Testing the correlations of five spins 3/2

Let Cᵢⱼ = 4⟨Sᵢ·Sⱼ⟩, with ħ = 1. Does any state have these values?
  (a) C₁₂ = 5.4, C₁₃ = 5.4, C₁₄ = −5.4, C₁₅ = −5.4, C₂₃ = −0.6, C₂₄ = −5.4, C₂₅ = −5.4, C₃₄ = −5.4, C₃₅ = −5.4, C₄₅ = −0.6
  (b) C₁₂ = −3, C₁₃ = −2.5, C₁₄ = −1, C₁₅ = −15, C₂₃ = −4.2, C₂₄ = −8.8, C₂₅ = −0.5, C₃₄ = −7.7, C₃₅ = −1.5, C₄₅ = −2
  (c) C₁₂ = −8, C₁₃ = −5.2, C₁₄ = 0.5, C₁₅ = −3.8, C₂₃ = 0.5, C₂₄ = −7.1, C₂₅ = −4.1, C₃₄ = −1, C₃₅ = −4.3, C₄₅ = −3.9

(a) Each lies in a pair's range, [−15, 9]. The total spin S of a group fixes Σ Sᵢ·Sⱼ over its pairs at [S(S+1) − Σ s(s+1)]/2, and two groups with largest spins a ≥ b have a scalar product of at least −b(a + 1). So sums of C have floors, which the tables test on each group of sites.

For three sites, the sum over all pairs is at least 4·(3/4 − 3·(15/4))/2, at S = 1/2. The sum from each site in turn to the rest, such as C₁₂ + C₁₃, is at least 4·(−3/2)·4.
sites | all pairs ≥ −21 | each site with the rest ≥ −24
1 2 3 | 10.2 | 10.8, 4.8, 4.8
1 2 4 | −5.4 | 0, 0, −10.8
1 2 5 | −5.4 | 0, 0, −10.8
1 3 4 | −5.4 | 0, 0, −10.8
1 3 5 | −5.4 | 0, 0, −10.8
1 4 5 | −11.4 | −10.8, −6, −6
2 3 4 | −11.4 | −6, −6, −10.8
2 3 5 | −11.4 | −6, −6, −10.8
2 4 5 | −11.4 | −10.8, −6, −6
3 4 5 | −11.4 | −10.8, −6, −6

For four sites, the sum over all pairs is at least 4·(0 − 4·(15/4))/2, at S = 0. The sum from each site in turn to the rest, such as C₁₂ + C₁₃ + C₁₄, is at least 4·(−3/2)·(11/2). The three ways of splitting them into two pairs give sums such as C₁₃ + C₁₄ + C₂₃ + C₂₄, of at least 4·(−3)·4.
sites | all pairs ≥ −30 | each site with the rest ≥ −33 | two against two ≥ −48
1 2 3 4 | −6 | 5.4, −0.6, −0.6, −16.2 | −6, −6, 0
1 2 3 5 | −6 | 5.4, −0.6, −0.6, −16.2 | −6, −6, 0
1 2 4 5 | −16.8 | −5.4, −5.4, −11.4, −11.4 | −21.6, −6, −6
1 3 4 5 | −16.8 | −5.4, −5.4, −11.4, −11.4 | −21.6, −6, −6
2 3 4 5 | −22.8 | −11.4, −11.4, −11.4, −11.4 | −21.6, −12, −12

For five sites, the sum over all pairs is at least 4·(3/4 − 5·(15/4))/2, at S = 1/2. The sum from each site in turn to the rest, such as C₁₂ + C₁₃ + C₁₄ + C₁₅, is at least 4·(−3/2)·7.
sites | all pairs ≥ −36 | each site with the rest ≥ −42
1 2 3 4 5 | −22.8 | 0, −6, −6, −16.8, −16.8

All pass, which alone proves nothing. They belong to the mixture of 60% ↑₁↑₂↑₃↓₄↓₅ and 40% (2,3)(4,5)↑₁, where (i,j) is a singlet and an arrow a fully polarized spin.

(b) Each lies in a pair's range, [−15, 9].

sites | all pairs ≥ −21 | each site with the rest ≥ −24
1 2 3 | −9.7 | −5.5, −7.2, −6.7
1 2 4 | −12.8 | −4, −11.8, −9.8
1 2 5 | −18.5 | −18, −3.5, −15.5
1 3 4 | −11.2 | −3.5, −10.2, −8.7
1 3 5 | −19 | −17.5, −4, −16.5
1 4 5 | −18 | −16, −3, −17
2 3 4 | −20.7 | −13, −11.9, −16.5
2 3 5 | −6.2 | −4.7, −5.7, −2
2 4 5 | −11.3 | −9.3, −10.8, −2.5
3 4 5 | −11.2 | −9.2, −9.7, −3.5

sites | all pairs ≥ −30 | each site with the rest ≥ −33 | two against two ≥ −48
1 2 3 4 | −27.2 | −6.5, −16, −14.4, −17.5 | −16.5, −15.9, −22
1 2 3 5 | −26.7 | −20.5, −7.7, −8.2, −17 | −22.2, −23.7, −7.5
1 2 4 5 | −30.3 | −19, −12.3, −11.8, −17.5 | −25.3, −28.8, −6.5
1 3 4 5 | −29.7 | −18.5, −11.7, −10.7, −18.5 | −25.2, −27.2, −7
2 3 4 5 | −24.7 | −13.5, −13.4, −18.5, −4 | −18.5, −14.4, −16.5

So no state has them: C₁₂ + C₁₄ + C₁₅ + C₂₄ + C₂₅ + C₄₅ = −3 − 1 − 15 − 8.8 − 0.5 − 2 = −30.3 is 1.0% beyond its floor.

(c) Each lies in a pair's range, [−15, 9].

sites | all pairs ≥ −21 | each site with the rest ≥ −24
1 2 3 | −12.7 | −13.2, −7.5, −4.7
1 2 4 | −14.6 | −7.5, −15.1, −6.6
1 2 5 | −15.9 | −11.8, −12.1, −7.9
1 3 4 | −5.7 | −4.7, −6.2, −0.5
1 3 5 | −13.3 | −9, −9.5, −8.1
1 4 5 | −7.2 | −3.3, −3.4, −7.7
2 3 4 | −7.6 | −6.6, −0.5, −8.1
2 3 5 | −7.9 | −3.6, −3.8, −8.4
2 4 5 | −15.1 | −11.2, −11, −8
3 4 5 | −9.2 | −5.3, −4.9, −8.2

sites | all pairs ≥ −30 | each site with the rest ≥ −33 | two against two ≥ −48
1 2 3 4 | −20.3 | −12.7, −14.6, −5.7, −7.6 | −11.3, −8, −21.3
1 2 3 5 | −24.9 | −17, −11.6, −9, −12.2 | −12.6, −15.6, −21.6
1 2 4 5 | −26.4 | −11.3, −19.2, −10.5, −11.8 | −14.5, −22.8, −15.5
1 3 4 5 | −17.7 | −8.5, −10.5, −4.4, −12 | −8.6, −13.9, −12.9
2 3 4 5 | −19.9 | −10.7, −4.8, −12, −12.3 | −16.5, −8.5, −14.8

For five sites, the sum over all pairs is at least 4·(3/4 − 5·(15/4))/2, at S = 1/2. The sum from each site in turn to the rest, such as C₁₂ + C₁₃ + C₁₄ + C₁₅, is at least 4·(−3/2)·7.
sites | all pairs ≥ −36 | each site with the rest ≥ −42
1 2 3 4 5 | −36.4 | −16.5, −18.7, −10, −11.5, −16.1

So no state has them: C₁₂ + C₁₃ + C₁₄ + C₁₅ + C₂₃ + C₂₄ + C₂₅ + C₃₄ + C₃₅ + C₄₅ = −8 − 5.2 + 0.5 − 3.8 + 0.5 − 7.1 − 4.1 − 1 − 4.3 − 3.9 = −36.4 is 1.1% beyond its floor.